Lattice gas on the strained honeycomb lattice, with V₁, V₂, V₄ and V₄′

The infinite strained honeycomb lattice has sites (0,0), (0,2), repeated with periods (1,3) and (−1,3), with metric R² = 4x² + y². Each site has an occupation n = 0 or 1, and H = Σ V nᵢnⱼ, counting each pair once, with couplings labelled by symmetry class.

class | R² | example | pairs per site
1 | 4 | (0,0) to (0,2) | 1/2
2 | 5 | (1,−1) to (0,0) | 1
4 | 16 | (0,0) to (2,0) | 1
4′ | 16 | (0,−4) to (0,0) | 1/2

Bound the least energy per site E₀ at each density θ from 0 to 1/2, for (V₁, V₂, V₄, V₄′) = (6, 6, −1, −3), (−12, 8, 11, 1) and (12, 6, 2, −3).

With spatial averages θ = ⟨n⟩ and P = ⟨nᵢnⱼ⟩, the energy per site is E = (1/2)V₁P₁ + V₂P₂ + V₄P₄ + (1/2)V₄′P₄′. An inequality that holds in every state of a small cluster can be averaged over all the cluster's symmetry images. That makes it a linear constraint on these moments in any configuration, periodic or not. Below, a, b, c, … are the values on a cluster's sites, in order, and brackets give the classes of their pairs. Coexisting domains of two structures attain the chord between their points (θ, E). Kanamori's method proves a chord to be E₀ by writing E minus the chord as a sum of nonnegative terms.

For (6, 6, −1, −3), E = 3P₁ + 6P₂ − P₄ − (3/2)P₄′. A search of periodic cells suggests these structures, with moments (θ, P₁, P₂, P₄, P₄′):
I: the empty lattice; (0, 0, 0, 0, 0); E = 0
II: particles only where y ≡ 0, 5 mod 9 (6-site cell); (1/3, 0, 0, 1/3, 1/3); E = −5/6
III: particles only where y ≡ 2 mod 3 (2-site cell); (1/2, 0, 0, 1/2, 0); E = −1/2

On the pair a (0,0), b (2,0) [in class 4], L₁ = ⟨b(1−a)⟩ = θ − P₄ ≥ 0.
On (0,−4), (0,0) [in class 4′], L₂ = ⟨a(1−b)⟩ = θ − P₄′ ≥ 0.
Chord I–II is exact, as E + (5/2)θ = L₁ + (3/2)L₂ + 3P₁ + 6P₂ ≥ 0.
On the 4-site cluster a (1,3), b (1,−1), c (0,0), d (0,2) [cd in class 1; bc, da in 2; ab in 4′], one of a = b, b ≠ c, c ≠ d, d ≠ a must fail. Their failure rates obey (2θ − 2P₄′) + 2(1 − 2θ + 2P₂) + (1 − 2θ + 2P₁) ≥ 1, or L₃ = 1 − 2θ + P₁ + 2P₂ − P₄′ ≥ 0.
Chord II–III is exact, as E − (2θ − 3/2) = L₁ + (3/2)L₃ + (3/2)P₁ + 3P₂ ≥ 0.

So at chemical potential μ the ground state has θ = 1/3 for −5/2 < μ < 2. A linear program at fixed θ also bounds E₀, starting from the range that the one-site moment leaves each term alone (Fréchet's inequalities). The table gives its bound at the θ of II and III as larger clusters are admitted, and the worst gap there, relative to the 17/8 by which III beats a random arrangement with the same θ, which has E = 13/8.

θ | 1/3 | 1/2 | gap
each term alone (Fréchet) | −5/6 | −5/4 | 35%
plus L on ≤ 4 sites | −5/6 | −1/2 | 0

For (−12, 8, 11, 1), E = −6P₁ + 8P₂ + 11P₄ + (1/2)P₄′. The candidates are:
I: θ = 0, E = 0
IV: particles only at (0,0), (0,2), with periods (2,6), (−2,6) (8-site cell); (1/4, 1/4, 0, 0, 0); E = −3/2
V: particles only where x ≡ 0 mod 3 (6-site cell); (1/3, 1/3, 0, 0, 1/3); E = −11/6
VI: particles only where 3x − y ≡ 0, 10 mod 12 (4-site cell); (1/2, 1/2, 1/4, 0, 0); E = −1

On (0,0), (0,2) [in class 1], L₄ = ⟨b(1−a)⟩ = θ − P₁ ≥ 0.
Chord I–IV is exact, as E + 6θ = 6L₄ + 8P₂ + 11P₄ + (1/2)P₄′ ≥ 0.
On a (1,−1), b (0,0), c (2,0), d (0,2), e (1,3), add these lines, whose means follow the arrows:
  d − (a + c + e) → −2θ
  −2bd → −2P₁
  2ab + ac + de → 4P₂
  bc → P₄
  ae → P₄′
  ce − ad → 0, in a further class 3, with R² = 13
Over 2⁵ states the least sum is −1, so L₅ = 1 − 2θ − 2P₁ + 4P₂ + P₄ + P₄′ ≥ 0.
Chord IV–V is exact, as E − (−4θ − 1/2) = 5L₄ + (1/2)L₅ + 6P₂ + (21/2)P₄ ≥ 0.
On (1,−1), (0,0), (2,0) [ab, ac in 2; bc in 4], the integer N = a+b+c has ⟨N⟩ = 3θ and ⟨N²⟩ = 3θ + 4P₂ + 2P₄, so (N−1)(N−2) ≥ 0 gives L₆ = 1 − 3θ + 2P₂ + P₄ ≥ 0.
Chord V–VI is exact, as E − (5θ − 7/2) = 5L₄ + (1/2)L₅ + 3L₆ + (15/2)P₄ ≥ 0.
So θ = 1/4 for −6 < μ < −4 and θ = 1/3 for −4 < μ < 5. At θ = 1/2 the linear program's bound, with Fréchet's inequalities always kept, drops from −1 to −7/4 without L₆. No other single L matters there.

For (12, 6, 2, −3), E = 6P₁ + 6P₂ + 2P₄ − (3/2)P₄′. The candidates are:
I: θ = 0, E = 0
VII: particles only at (0,0), (2,2), with periods (2,6), (−2,6) (8-site cell); (1/4, 0, 0, 0, 1/4); E = −3/8
VIII: particles only at (1,−3), (3,−1), (0,0), (2,2), (4,2), (2,6), with periods (3,9), (−3,9) (18-site cell); (1/3, 0, 0, 1/9, 2/9); E = −1/9
IX: particles only where 3x − 7y ≡ 0, 6, 22, 28, 30, 46 mod 48 (16-site cell); (3/8, 0, 0, 1/8, 1/8); E = 1/16
X: particles only where x + y ≡ 0 mod 4 (4-site cell); (1/2, 0, 1/4, 0, 1/2); E = 3/4

Chord I–VII is exact, as E + (3/2)θ = (3/2)L₂ + 6P₁ + 6P₂ + 2P₄ ≥ 0.
On a (1,−3), b (1,−1), c (0,0), d (2,0), e (1,3), add:
  e − (a + b + c + d) → −3θ
  ab → P₁
  2(bc + bd) → 4P₂
  2cd → 2P₄
  −be → −P₄′
  ac + ad − (ce + de) → 0, in class 3
Over 2⁵ states the least sum is −1, so L₇ = 1 − 3θ + P₁ + 4P₂ + 2P₄ − P₄′ ≥ 0.
On a (−1,−1), b (1,−1), c (0,0), d (0,2), e (1,3), add:
  e − (a + c + d) → −2θ
  cd → P₁
  2bc + ac + de → 4P₂
  ab → P₄
  −2be → −2P₄′
  ad − ce → 0, in class 3
Over 2⁵ states the least sum is −1, so L₈ = 1 − 2θ + P₁ + 4P₂ + P₄ − 2P₄′ ≥ 0.
Chord VII–VIII is exact, as E − ((19/6)θ − 7/6) = (5/6)L₇ + (1/3)L₈ + (29/6)P₁ + (4/3)P₂ ≥ 0.
On a (0,−4), b (−1,−3), c (1,−3), d (−1,−1), e (1,−1), f (−2,0), g (0,0), k (2,0), l (0,2), m (−1,3), o (1,3), add:
  −(b + c + d + e + f + g + k + l) → −8θ
  bd + ce + gl → 3P₁
  2(df + ek) + ab + ac + dg + eg + lm + lo → 10P₂
  fg + gk + mo → 3P₄
  −(ag + dm + eo) → −3P₄′
  bf + ck − (fm + ko) → 0, in class 3
Over 2¹¹ states the least sum is −3, so L₉ = 3 − 8θ + 3P₁ + 10P₂ + 3P₄ − 3P₄′ ≥ 0.
Chord VIII–IX is exact, as E − ((25/6)θ − 3/2) = (1/2)L₇ + (1/3)L₉ + (9/2)P₁ + (2/3)P₂ ≥ 0.
Chord IX–X is exact, as E − ((11/2)θ − 2) = (1/2)L₆ + (1/2)L₉ + (9/2)P₁ ≥ 0.
So θ = 1/4 for −3/2 < μ < 19/6, θ = 1/3 for 19/6 < μ < 25/6 and θ = 3/8 for 25/6 < μ < 11/2. At θ = 1/2 the linear program's bound drops from 3/4 to 5/8 without L₆. No other single L matters there.

The searches whose results were kept took 0.5 s.